Sharing out the kinetic energy in HeH₄⁵⁺ as a centred tetrahedron

Nucleus 1 (charge 2) is at the origin; nuclei 2–5 (charge 1) are 3 from the origin along (1,1,1), (1,−1,−1), (−1,1,−1) and (−1,−1,1). They are held fixed. An electron in ℝ³, at distances r₁, …, r₅ from them, has H = −½Δ − 2/r₁ − 1/r₂ − 1/r₃ − 1/r₄ − 1/r₅ in atomic units. How well do fragments of fewer than 5 nuclei bound its ground energy E from below?

Bounds are rounded outwards (lower ones down, upper ones up). Gaps, and the percentages of them closed, come from the printed bounds.

The point group Td makes the sites within {2–5} equivalent. The distances are
site | to 1 | to 2 | to 3 | to 4 | to 5
1 | 0 | 3 | 3 | 3 | 3
2 | 3 | 0 | 4.90 | 4.90 | 4.90

If H is an average of Hamiltonians with charges on fewer sites, E is at least the average of their ground energies, since H's ground state is a trial state for each of these fragments. If each fragment's weight is shared among its images under Td, it's enough to match the total charges 2 on {1} and 4 on {2–5}. Single atoms do best with charge 6 each and the weights 1/3 and 2/3, which gives E ≥ −18. For more sites, a search with linear programs picks weights, and charges in steps of 0.5. Pairs are certified in spheroidal coordinates, larger fragments by Birman–Schwinger.

With nearest-neighbour pairs:
−½Δ − 2/r₁ − 4/r₂ (sites 3 apart) ≥ −8.668, weight 1
Its images average to H, so E ≥ −8.668.

With all pairs:
−½Δ − 3/r₁ − 3/r₂ (sites 3 apart) ≥ −5.511, weight 2/3
−½Δ − 3/r₂ − 3/r₃ (sites 4.90 apart) ≥ −5.113, weight 1/3
The charges add up: (2/3)(3) = 2 on {1}; (2/3)(3) + (1/3)(6) = 4 on {2–5}. So E ≥ −(2/3)(5.511) − (1/3)(5.113) ≥ −5.379.

With triples:
−½Δ − 2/r₁ − 2/r₂ − 2/r₃ (sites 3, 3, 4.90 apart) ≥ −3.365, weight 1
Its images average to H, so E ≥ −3.365.

With quadruples allowed, the search finds nothing better than −3.365.

All 5 nuclei together, with 20 Sturmian shells each, give −3.343 ≤ E ≤ −3.320 in 1.4 s. Gaps are measured from −3.320.
fragments | site sets tried | lower | gap/(−E) | previous gap closed | added time
atoms | 2 | −18 | 442% | – | –
nearest-neighbour pairs | 1 | −8.668 | 161% | 64% | 0.2 s
all pairs | 2 | −5.379 | 62% | 61% | 0.1 s
triples | 2 | −3.365 | 1.4% | 98% | 4.0 s
quadruples | 2 | −3.365 | 1.4% | 0% | 3.2 s
About 29% of the last gap is slack in the fragments' own floors, judging by uncertified energies.

By weight, the chosen pairs are 3.63 apart, against 4.14 over all 10 pairs. Searching again without one pair and its equivalents takes −5.379 to −8.668 for {2,3} and −8.409 for {1,2}. The pair bound lets each fragment choose its own state, with these uncertified moments:
state | ⟨−½Δ⟩ | ⟨1/r⟩ at 1 | ⟨1/r⟩ at 2–5
{1,2}, charges 3, 3 | 4.44 | 1.66 | 1.66
{2,3}, charges 3, 3 | 4.50 | – | 1.60
all 5 | 2.0 | 2.00 | 0.334
On average they pay 4.46 of kinetic energy for 9.84 of attraction, where the real state pays 2.0 for 5.3.

The nuclei repel by at least 3.891, so the −5.379 from all pairs, unlike the atoms' bound, puts this geometry above −2, the energy of He⁺ and 4 distant bare nuclei.